Contact forces on a line: energy bounds for ABCD with masses 4 : 2 : 1 : 1

Particles on a continuous line, at zero total momentum, have H = Σpᵢ²/2mᵢ − Σgᵢⱼ δ(xᵢ − xⱼ), with ħ = 1, masses m_A = 4, m_B = 2, m_C = 1 and m_D = 1, and couplings g_AB = 3, g_AC = 2, g_AD = 3, g_BC = 2, g_BD = 4 and g_CD = 1. Bound the bottom E of the spectrum of ABCD, and test its stability.

Bounds given as decimals are rounded outwards (lower ones down, upper ones up), and decimal values of ε down. Percentages come from the printed numbers.

Pairs. If the kinetic energy is shared out as Σaᵢⱼpᵢⱼ², with pᵢⱼ conjugate to xᵢ − xⱼ, each attractive pair contributes at least −g²/4a. With μ the reduced mass, the naive a = 1/(6μ) drops the pairs' overall motion, and Hall and Post's a = (mᵢ + mⱼ)/(2μΣm) does not. Their optimized version also mixes spectators' momenta into each pᵢⱼ (particles are numbered alphabetically). Percentages are gaps to the best upper bound, relative to its size.
The attractive pairs AB, AC, AD, BC, BD and CD get a = (1/8, 5/24, 5/24, 1/4, 1/4, 1/3) and E ≥ −18 − 24/5 − 54/5 − 4 − 16 − 3/4 = −1087/20 (99%), or a = (9/32, 25/64, 25/64, 9/32, 9/32, 1/4) and E ≥ −8 − 64/25 − 144/25 − 32/9 − 128/9 − 1 ≥ −35.10 (28%). With p₁₂ = (p₁ − p₂)/2 + (3/28)p₃ + (3/56)p₄, p₁₃ = (p₁ − p₃)/2 + (13/37)p₂ + (53/148)p₄, p₁₄ = (p₁ − p₄)/2 + (9/43)p₂ + (11/43)p₃, p₂₃ = (p₂ − p₃)/2 + (23/80)p₁ + (5/16)p₄, p₂₄ = (p₂ − p₄)/2 + (15/92)p₁ + (4/23)p₃ and p₃₄ = (p₃ − p₄)/2 − (31/192)p₁ − (17/96)p₂, the shares can be a = (0.2729, 0.2989, 0.3392, 0.3028, 0.4669, 0.1732), rounded down, and E ≥ −31.54 (15%).

Orderings. Cut space into the orderings of the particles, and split each contact's g into shares y and y′ for the two orderings that meet there. In one ordering, give the particles numbers u that step up by y from left to right. Completing the squares |∂ᵢΨ + 2mᵢuᵢΨ|², with Σmu shifted to 0, absorbs those shares and leaves the energy ε = −2[Σmu² − (Σmu)²/Σm], so E ≥ min ε. One choice is y = g/2. Another is Barta's, 2mᵢuᵢ = −∂ᵢ ln ψ for ψ = exp(−Σκᵢⱼ|xᵢ − xⱼ|) with κ = μg, and then ε is ψ's local energy. Mirror images are counted together.
Here κ = 4 (AB), 8/5 (AC), 12/5 (AD), 4/3 (BC), 8/3 (BD) and 1/2 (CD).
ordering | ε for y = g/2 | 2mu from ψ | its ε
ABCD | −343/16 | −8, 0, 73/30, 167/30 | −26.46
ABDC | −607/16 | −8, 0, 137/30, 103/30 | −24.33
ACBD | −119/4 | −8, −7/30, 8/3, 167/30 | −25.30
ACDB | −527/16 | −8, −7/30, 7/30, 8 | −24.06
ADBC | −207/4 | −8, −23/30, 16/3, 103/30 | −21.30
ADCB | −415/16 | −8, −23/30, 23/30, 8 | −24.59
BACD | −247/16 | −8, 0, 73/30, 167/30 | −34.46
BADC | −343/16 | −8, 0, 137/30, 103/30 | −32.33
BCAD | −311/16 | −8, −23/30, 16/5, 167/30 | −33.07
BDAC | −663/16 | −8, −7/30, 24/5, 103/30 | −24.81
CABD | −447/16 | −103/30, −24/5, 8/3, 167/30 | −26.05
CBAD | −22 | −103/30, −16/3, 16/5, 167/30 | −29.78
Halving is limited by ADBC, where u = (0, 3/2, 7/2, 9/2) and E ≥ −2[47 − 13²/8] = −207/4 (89%). Barta's choice is limited by BACD, and gives E ≥ −34.46 (26%).

Best shares. Maximizing min ε, with y + y′ ≥ g at each contact, is a convex problem, whose solution is rounded here. The last column compares its multipliers with the orderings' probabilities in the best one-term trial state, each rounded so that they add up to 1.
ordering | y | ε | probability
ABCD | 1.256, 1.087, 1.454 | −27.41 | 0.063 / 0.064
ABDC | 1.222, 2.194, −0.454 | −27.41 | 0.092 / 0.099
ACBD | 0.903, 0.913, 2.08 | −27.41 | 0.058 / 0.059
ACDB | 0.932, 0.346, 1.92 | −27.40 | 0.039 / 0.041
ADBC | 0.842, 1.806, 0.461 | −27.43 | 0.078 / 0.088
ADCB | 0.977, 0.654, 1.539 | −27.41 | 0.037 / 0.039
BACD | 1.744, 1.163, 1.342 | −27.42 | 0.078 / 0.068
BADC | 1.778, 2.086, −0.342 | −27.42 | 0.112 / 0.105
BCAD | 1.434, 0.837, 2.023 | −27.41 | 0.068 / 0.060
BDAC | 1.857, 0.914, 1.068 | −27.41 | 0.095 / 0.098
CABD | 1.097, 1.338, 2.143 | −27.41 | 0.140 / 0.143
CBAD | 0.566, 1.662, 2.158 | −27.42 | 0.140 / 0.136
So E ≥ −27.43, and with six decimals in y, E ≥ −27.409 (0.27%, 0.1 s).

Upper bounds. The state exp(−Σ c × gap between neighbours) is continuous if each rate c depends only on the two groups that the gap separates, and an ordering then has weight Π1/c, as does its mirror image.
Barta's ψ has c = 8 (A|BCD), 8 (B|ACD), 103/30 (C|ABD), 167/30 (D|ABC), 8 (AB|CD), 247/30 (AC|BD) and 263/30 (AD|BC), and the weighted mean of its unrounded ε gives E ≤ −27.21. Rates (8.4, 7.9, 3.5, 5.4, 7.9, 8.5, 8.9) give −27.285, and a sum of six such terms gives −27.334 (6.9 s).

Result. The same method bounds the fragments, whose energies are the break-up thresholds. For the whole cluster, −27.409 ≤ E ≤ −27.334. The thresholds obey E(ABD) ≥ −20.039, E(ABC) ≥ −11.109, E(BCD) ≥ −7.933 and E(BD) + E(AC) ≥ −6.934, and the rest are no lower than the last, so ABCD is stable by at least 7.2.